Weighted cluster bounds for the infinite-U Hubbard model on a two-dimensional net with triangles, four-rings and four sites per cell at n = 3/4

Spin-½ electrons move on an infinite two-dimensional lattice with sites A, B, C and D in each cell, and the operators c are projected so that no site is doubly occupied. Each cell's bonds, with the far end's cell offset in brackets, are of three types:
  α: A–B, B–D, A–B(1,1), D–B(1,1)
  β: C–D, C–A(1,0)
  γ: D–A(1,0)
Coordination numbers are 4 for A, B and D, and 2 for C.

  H = −Σ_bonds t T_ij,

with T_ij = Σ_σ (c†_iσ c_jσ + h.c.) and n_i = n_i↑ + n_i↓. Here t = 1. There are n = 3/4 electrons per site, or 3 per cell, and e is the ground-state energy per site. How well do clusters of 2 to 10 sites bound e from below?

Bounds are rounded outwards (lower ones down, upper ones up), and levels are rounded down unless marked “about”; a tiny safety margin can shift even round values. Unless stated otherwise, gaps and percentages come from the printed numbers.

Single bonds. Sharing each site's terms equally among its bonds writes H − μ Σ n_i, with μ = 4, as a sum of two-site operators h.
  α, 4 per cell (1 = A, 2 = B): h = −T_12 − (n_1 + n_2). With N = 0 to 2 electrons the lowest levels are 0, −2 and −2.
  β, 2 per cell (1 = C, 2 = D): h = −T_12 − 2 n_1 − n_2. The levels are 0, −1.5 − 0.5√5 ≥ −2.6181 and −3.
  γ, 1 per cell (1 = D, 2 = A): the same h as α.
A cell has ⟨Σ n_i⟩ = 3, so e ≥ [4 × (−2) + 2 × (−3) − 2 + 4 × 3]/4 = −1.0000.

Upper bounds come from trial states. Uncorrelated sites, filled at random, have energy 0. A Fermi sea with one fixed spin direction on each site (a net spin of 0.38 per site) gives e ≤ −0.5455. Separate strips holding 13/14 of the bonds, in matrix-product states of bond dimension 120, give e ≤ −0.6348. A gap is the distance from a lower bound to −0.6348, relative to the energy 0.6348 gained over the uncorrelated sites.

Anderson's clusters. Averaging a ground state over the lattice's symmetries keeps its energy and gives equivalent terms equal means. The equivalent sites are A ~ D. So if a cluster operator h has the same total coefficient, for each type of term, as one cell of H − μ Σ n_i, then 4e − 3μ = ⟨h⟩, which is at least the lowest level λ of h over all sectors of particle number and Sᶻ. Each bound has its own best μ, and a cluster's means refer to a mixture of the lowest states of h with the right density. Several clusters (I, II, …) may share h, and then their λ add. In equal sharing, each of them counts once for every symmetric copy that it has per cell. The table gives the lower bound on e when each total is shared equally, and when the shares are optimized. Sites are named by position, so B10 is site B of cell (1,0).
row | sites | shape | bonds | largest sector | equal weights | optimized | gap | seconds
(a) | C00 D00 A10; B00 C00 D00 | triangle; path | 2β 1γ; 1α 1β | 6 | −0.9366 | −0.9254 | 46% | <0.1
(b) | B00 C00 D00 A10 | triangle, one dangling site | 1α 2β 1γ | 12 | −1.0783 | −0.9254 | 46% | <0.1
(c) | B00 C00 D00 A10 B11 | triangle, two dangling sites | 2α 2β 1γ | 30 | −0.8729 | −0.8199 | 29% | <0.1
(d) | A00 B00 C00 D00 A10 B11 | triangle, 4-ring | 4α 2β 1γ | 90 | −0.8070 | −0.7782 | 23% | 0.1
(e) | B00 C00 D00 A10 B10 B11 | triangle, three dangling sites | 3α 2β 1γ | 90 | −0.8103 | −0.7988 | 26% | 0.1
(f) | C00 D00 A10 B11 C11 D11 A21 | two triangles | 2α 4β 2γ | 210 | −0.8826 | −0.8292 | 31% | 0.4
(g) | B00 C00 D00 A10 B10 B11 B21 | triangle, four dangling sites | 4α 2β 1γ | 210 | −0.7779 | −0.7779 | 23% | 0.1
(h) | C00 D00 A10 B11 C11 D11 A21 B21 | two triangles, 6-ring | 4α 4β 2γ | 560 | −0.8139 | −0.8139 | 28% | 0.2
(i) | C00 D00 A10 B10 C10 D10 A20 B21 | two triangles, 4-ring | 4α 4β 2γ | 560 | −0.8322 | −0.7655 | 21% | 0.4
(j) | A00 C00 D00 A10 B11 C11 D11 A21 B21 | two triangles, 6-ring, one dangling site | 5α 4β 2γ | 1680 | −0.7970 | −0.7783 | 23% | 1
(k) | A00 C01 D01 A11 B11 C11 D11 A21 B22 | two triangles, 4-ring, one dangling site | 5α 4β 2γ | 1680 | −0.7978 | −0.7466 | 18% | 1
(l) | A00 B00 C00 D00 A10 B11 C11 D11 A21 B21 | two triangles, 4-ring, 6-ring | 7α 4β 2γ | 4200 | −0.7608 | −0.7406 | 17% | 19
(m) | A00 D00 C01 D01 A11 B11 C11 D11 A21 B22 | two triangles, 4-ring, two dangling sites | 6α 4β 2γ | 4200 | −0.7963 | −0.7366 | 16% | 4
With equal weights (b), (f), (h), (i), (j), (k) and (m) each lose to some smaller cluster. Optimized, (k) with 9 sites beats every equal-weight row. At equal size, optimized (g) beats (f) and (m) beats (l) despite having fewer bonds.

Number the sites as listed, from 1. Row (a) has bonds β 12 13, γ 23 in I and α 13, β 23 in II. Its optimized weights, at μ = 3.7, round to
  h on I = −0.49(T_12 + T_13)/2 − T_23 − 2.26(n_2 + n_3)/2 − 0.9 n_1.
  h on II = −4 T_13 − 1.51 T_23 − 5.14 n_3 − 3.7 n_1 − 2.8 n_2.
With 0, 1, 2, … electrons the lowest levels are about 0.00, −2.22, −3.163, −3.160 on I; 0.00, −8.72, −11.639, −11.640 on II. The proved minima give e ≥ [−3.1630 − 11.6401 + 3.7 × 3]/4 ≥ −0.9258. A separate certificate, not shown, has less rounded coefficients, and its own minima over all particle numbers give −0.9254.

Row (c) has bonds α 13 35, β 23 24, γ 34. Its optimized weights, at μ = 1.61, round to
  h = −4(T_13 + T_35)/2 − 1.37 T_23 − 0.63 T_24 − T_34 − 3.09 n_3 − 0.13 n_4 − 1.61(n_1 + n_5)/2 − 1.61 n_2.
The levels are about 0.00, −5.54, −7.50, −8.112, −8.108, −6.44. The proved minimum gives e ≥ [−8.1124 + 1.61 × 3]/4 = −0.8206. A separate certificate with less rounded coefficients gives −0.8199.

Row (d) has bonds α 12 16 24 46, β 34 35, γ 45. Its optimized weights, at μ = 1.9, round to
  h = −1.15(T_12 + T_16)/2 − 2.85(T_24 + T_46)/2 − 1.4 T_34 − 0.6 T_35 − T_45 − 0.65 n_1 − 2.75 n_4 − 0.4 n_5 − 1.9(n_2 + n_6)/2 − 1.9 n_3.
The levels are about 0.00, −4.87, −7.07, −8.30, −8.814, −8.810, −7.60. The proved minimum gives e ≥ [−8.8145 + 1.9 × 3]/4 ≥ −0.7787. A separate certificate with less rounded coefficients gives −0.7782.

Row (k) has bonds α 15 45 49 57 79, β 23 24 67 68, γ 34 78. In its certificate, at μ = 1.82, h is the sum over rows of the coefficient times the average of the operators.
operators | equal share | mean at equal shares (uncertified) | optimized coefficient, rounded
T_ij on α bonds, total −4:
  T_15 | 1/5 | 0.45 | −0.44
  T_45, T_57 | 2/5 | 0.51 | −2.02
  T_49, T_79 | 2/5 | 0.50 | −1.54
T_ij on β bonds, total −2:
  T_23, T_68 | 1/2 | 0.30 | −0.44
  T_24, T_67 | 1/2 | 0.44 | −1.56
n_i on A and D, total −3.64:
  n_1 | 1/5 | 0.83 | −0.1
  n_3, n_8 | 2/5 | 0.83 | −0.33
  n_4, n_7 | 2/5 | 0.57 | −3.21
n_i on B, total −1.82:
  n_5 | 1/2 | 0.63 | −1.21
  n_9 | 1/2 | 0.74 | −0.61
The terms that leave no choice add −(T_34 + T_78)/2 − 1.82(n_2 + n_6)/2.
The levels are about 0.00, −3.36, −5.82, −7.01, −7.83, −8.26, −8.443, −8.447, −8.19, −7.28. The proved minimum gives e ≥ [−8.4472 + 1.82 × 3]/4 = −0.7468. A separate certificate with less rounded coefficients gives −0.7466. Equal weights let ⟨n_3⟩ exceed ⟨n_4⟩ by 0.26, and the optimum brings both to about 0.71.

Reweighting (k) gains 0.0512, or 31% of its gap at equal weights. By the unrounded bounds of separate runs, reweighting only n_i gives 80% of that gain and only T_ij gives 24%.

The gap 0.1118 of (k) splits among the terms of H by the difference of their uncertified means:
term | coefficient per site | mean in the bound | in the best trial state | part of the gap
T_ij on α bonds | −1 | 0.4165 | 0.2494 | 0.1671
T_ij on β bonds | −0.5 | 0.3915 | 0.4871 | −0.0478
T_ij on γ bonds | −0.25 | 0.5372 | 0.5673 | −0.0075

Result: −0.7366 ≤ e ≤ −0.6348, a gap of 16%. The lower bound comes from row (m), by a separate certificate that is not shown. The best mean-field energy found, −0.5455, is too high by 0.0893 to 0.1911.